Bose–Hubbard model on the rectangular lattice at fixed chemical potential: moment bootstrap

Each site of the infinite rectangular lattice holds any number of bosons, n = b†b. A site has 2 horizontal bonds and 2 vertical bonds.
H = −Σ_horizontal (b_i†b_j + h.c.) − ½ Σ_vertical (b_i†b_j + h.c.) + 10 Σ n_i(n_i − 1) − 20 Σ n_i.
Bound e, the lowest energy per site over all particle numbers.

Bounds and proved ranges are rounded outwards (lower ends down, upper ends up). Gaps come from the rounded bounds.

For a first lower bound, dropping (b_i − b_j)†(b_i − b_j) ≥ 0 from every bond leaves 10n(n − 1) − 23n on each site. For n = 0, 1, 2, … this convex function starts 0, −23, −26, −9, 28, so e ≥ −26.

Trial states give the upper bounds −22.006 from a mean-field product with ⟨n⟩ = 1.56 and |⟨b⟩| = 0.92; −22.114 from a product of clusters of 4 sites.

The bootstrap works with the moments of a large periodic lattice's ground state, which stays a ground state when averaged over the space group, complex conjugation and the global phase. Let 1 be a neighbour of site 0 across a horizontal bond and 2 be a neighbour across a vertical bond, and average over the choices. Then
e = −20⟨n⟩ + 10⟨b†²b²⟩ − 2⟨b₀†b₁⟩ − ⟨b₀†b₂⟩.
Minimizing this under constraints that the ground state obeys gives a lower bound. For any operators O, the matrix ⟨O†O′⟩ is positive (positivity), and ⟨[H, O]⟩ = 0 (stationarity). As no O can lower the energy, the matrix G(O, O′) = ½⟨O†[H, O′] + O′†[H, O]⟩ is positive too (stability). For example,
G(b, b) = 20⟨n⟩ − 20⟨b†²b²⟩ + 2⟨b₀†b₁⟩ + ⟨b₀†b₂⟩
G(b†, b†) = −20 + 20⟨n⟩ + 20⟨b†²b²⟩ − 2⟨b₀†b₁⟩ − ⟨b₀†b₂⟩
G(n, n) = 2⟨b₀†b₁⟩ + ⟨b₀†b₂⟩
G(b², b²) = 20⟨b†²b²⟩ − 40⟨b†³b³⟩ + 4⟨b₀†²b₀b₁⟩ + 2⟨b₀†²b₀b₂⟩
G(b†b², b†b²) = −40⟨b†³b³⟩ − 20⟨b†⁴b⁴⟩ + 4⟨b₀†²b₀b₁⟩ + 2⟨b₀†²b₀b₂⟩ + 2⟨b₀†³b₀²b₁⟩ + ⟨b₀†³b₀²b₂⟩
G(b†², b†²) = −40 + 160⟨n⟩ + 220⟨b†²b²⟩ + 40⟨b†³b³⟩ − 8⟨b₀†b₁⟩ − 4⟨b₀†b₂⟩ − 4⟨b₀†²b₀b₁⟩ − 2⟨b₀†²b₀b₂⟩
G(b, b†b²) = −20⟨b†³b³⟩ + 2⟨b₀†²b₀b₁⟩ + ⟨b₀†²b₀b₂⟩

The first rung is positivity for the operators 1, b₀², b₀³, and b, b† and n on site 0 and its 4 neighbours. Later rungs add stationarity and stability, which grow with the moments in use, and these groups of operators with their adjoints (not counting any that the first rung has):
hops (8 operators): b_i†b_j, n_j on bonds at site 0
far (40 operators): b within three steps
two-step (28 operators): b_i†b_k for two-step paths that contain site 0
cubics (42 operators): b_i, n_i b_i, n_i b_j, b_i†b_j² on the hops' bonds
pairs (17 operators): b_i², b_i b_j there
quartics (25 operators): b_i†²b_i², b_i†²b_i b_j, n_i n_j there
integers: ⟨O†(n₀ − m)(n₀ − m − 1)O′⟩ is positive, for m = 0…3 and O of degree 2 or less
Each dual certificate is checked in interval arithmetic. Its residual is controlled by a priori bounds ⟨b†ᵏbᵏ⟩ ≤ 2.2, 2.5, 1.8, 0.52, … for k = 1, 2, …, which follow from G(bᵏ, bᵏ) ≥ 0.

Each row keeps the earlier constraints. Where there was a choice, the first column shows the gap that each candidate would leave, and the best was taken. Gaps to −22.114 are relative to the size of the best trial state's hopping energy, which is 2.64.
gap if added | added | moments | largest matrix | e ≥ | gap | seconds (other candidates excluded)
– | first rung | 13 | 6 | −27.226 | 194% | 0.02
– | stationarity and stability | 22 | 6 | −27.226 | 194% | 0.03
hops 58%, far 194%, two-step 127%, cubics 86%, pairs 194%, quartics 98%, integers 147% | hops | 98 | 14 | −23.640 | 58% | 0.06
far 58%, two-step 48%, cubics 56%, pairs 58%, quartics 24%, integers 55% | quartics | 229 | 39 | −22.743 | 24% | 0.2
far 24%, two-step 20%, cubics 23%, pairs 24%, integers 21% | two-step | 480 | 67 | −22.636 | 20% | 0.7
far 20%, cubics 20%, pairs 20%, integers 16% | integers | 510 | 67 | −22.544 | 16% | 0.9
far 16%, cubics 16%, pairs 16% | cubics | 740 | 67 | −22.524 | 16% | 2
far 13%, pairs 15% | far | 1138 | 67 | −22.467 | 13% | 4
– | pairs | 1138 | 67 | −22.466 | 13% | 5
The last rung has 130 stationarity equations. Its gap is 43% without stability, 22% without quartics, 19% without hops, 17% without integers, 16% without cubics, 15% without far, 15% without two-step, 14% without stationarity and still 13% without pairs.

Some optimal moments of the first and last rungs follow. They are uncertified, and quantities at an optimum use their unrounded values. Extremizing a moment on the last rung, with the energy held below the best trial state's, proves a range for it. A dash marks a first-rung moment that isn't in e, or a range that wasn't calculated.
moment | first rung | last rung | proved range
⟨n⟩ | 1.65 | 1.59 | 1.37 to 1.80
⟨b†²b²⟩ | 1.07 | 1.22 | 0.77 to 1.64
⟨b₀†b₁⟩ | 1.65 | 1.00 | 0.72 to 1.12
⟨b₀†b₂⟩ | 1.650 | 0.914 | –
⟨n₀n₁⟩ | – | 2.449 | –
⟨b†³b³⟩ | – | 0.116 | –
At the last optimum, G(b, b†b²)² ≤ G(b, b) G(b†b², b†b²) reads 1.01² ≤ 10.2 × 2.23. The density is strictly between 1 and 2, which excludes a Mott insulator of integer filling. In all, −22.466 ≤ e ≤ −22.114. Fitted to the last rung's moments, the operator A ≈ b₀ + 2.24n₀b₀ − 1.67 Σ_horizontal b_j − 0.97 Σ_vertical b_j + 0.72n₀ Σ_horizontal b_j + 0.48n₀ Σ_vertical b_j − 0.42 Σ_horizontal n_j b_j − 0.39 Σ_vertical n_j b_j has ⟨A†A⟩ = 0.079 before rounding, against 1.6 for its first term alone, so its square is a nearly tight constraint.

With stationarity, stability, hops, quartics and two-step added, at other chemical potentials:
coefficient of Σ n | e ≥ | trial state's e | ⟨n⟩
−10 | −10.333 | −10.240 | 0.959 to 1.040
−15 | −15.59 | −15.29 | 0.99 to 1.41
−25 | −31.59 | −30.82 | 1.62 to 2.07
−30 | −41.36 | −40.68 | 1.82 to 2.30